A one-dimensional cluster A₃B with contact forces

The real line holds three bosons A of mass 2 and one particle B of mass 1. H = Σpᵢ²/2mᵢ + Σgᵢⱼδ(xᵢ − xⱼ) over six pairs (ħ = 1), where g(AA) = −1 and g(AB) = −4. Is A₃B stable, and where is the bottom E of its spectrum?

Decimal bounds, including those on the margin of stability, are rounded outwards (lower ones down, upper ones up). Percentages come from the printed bounds.

A pair of reduced mass μ has the cusp exp(−κ|x|), with κ = −μg: κ(AA) = 1 × 1 = 1 and κ(AB) = 4 × 2/3 = 8/3. So A₂ is bound at −½ × 1 × 1 = −1/2 and AB is bound at −½ × 8/3 × 4 = −16/3.

Hall–Post: the internal kinetic energy is the sum of the pairs' relative ones with weights (mᵢ + mⱼ)/7, and each weight divides that pair's energy. That gives E ≥ −3 × (1/2)/(4/7) − 3 × (16/3)/(3/7) = −959/24 ≥ −39.9584.

Barta: E is at least the least Hψ/ψ of any positive ψ. The product ψ of the six cusps cancels every δ, and decays in each gap at the rate a = Σκ of the pairs spanning it. With vᵢ = −∂ᵢ ln ψ/mᵢ, the two orderings up to reflection have
ordering | a | v | Hψ/ψ = −Σ½mv² | probability
AAAB | 14/3, 22/3, 8 | −7/3, −4/3, −1/3, 8 | −49/9 − 16/9 − 1/9 − 32 = −118/3 | 7/19
AABA | 14/3, 22/3, 14/3 | −7/3, −4/3, 8/3, 7/3 | −49/9 − 16/9 − 32/9 − 49/9 = −146/9 | 12/19
The least value, in AAAB, proves E ≥ −118/3 ≥ −39.3334. The probabilities go as 1/Πa, and averaging gives E ≤ −470/19 ≤ −24.7368.

The v need not be a gradient. Squaring ∂ᵢ + mᵢvᵢ proves E ≥ −max Σ½mv² whenever the separation speeds of two neighbours, before and after their exchange, add up to at least −2g: 2 for AA and 8 for AB. The optimum rounds to this, with v reversed and negated in mirror images.
ordering | v | Σ½mv²
AAAB | −2.08, −1.08, −0.08, 6.5 | 26.6242
AABA | −2.83, −1.83, 2.17, 3.59 | 26.60035
In AAAB, for instance, AA has 2 × 1 = 2 and AB has 6.58 + 1.42 = 8 with AABA. Hence E ≥ −26.6242.

For an upper bound, let the rate in a gap depend freely on the two groups that it separates: a = 5.5 for A–A₂B, 7 for B–A₃ and 7.9 for A₂–AB.
ordering | probability | v | Σ½mv² | contacts Σga
AAAB | 0.4400 | −2.75, −1.2, 0.45, 7 | 33.71 | −5.5 − 7.9 − 28 = −41.4
AABA | 0.5600 | −2.75, −1.2, 2.4, 2.75 | 19.45 | −5.5 − 31.6 − 22 = −59.1
The unrounded entries give E ≤ −25.5926, and sums of 3, 8 and 24 such functions, with identical particles told apart and then symmetrized, give −25.7967, −25.8831 and −25.9019 (1.3 s).

Against E ≤ −25.9019, relative gaps are 54% for Hall–Post, 52% for Barta and 2.7% for the unrounded v, whose bound is −26.6129 (9 ms). Uncertified, the optimum's multipliers (and the trial state) give probability 0.475 (0.533) to AABA and 0.525 (0.467) to AAAB, while ⟨δ⟩ is 2.73 (2.92) for AA and 3.75 (3.59) for AB.

The same bound on the fragments gives thresholds of at least −14.1450 for A + A₂B, −35/6 for A₂ + AB and −2 for B + A₃. So A₃B is stable, by at least 11.7569, or about 45% of |E|.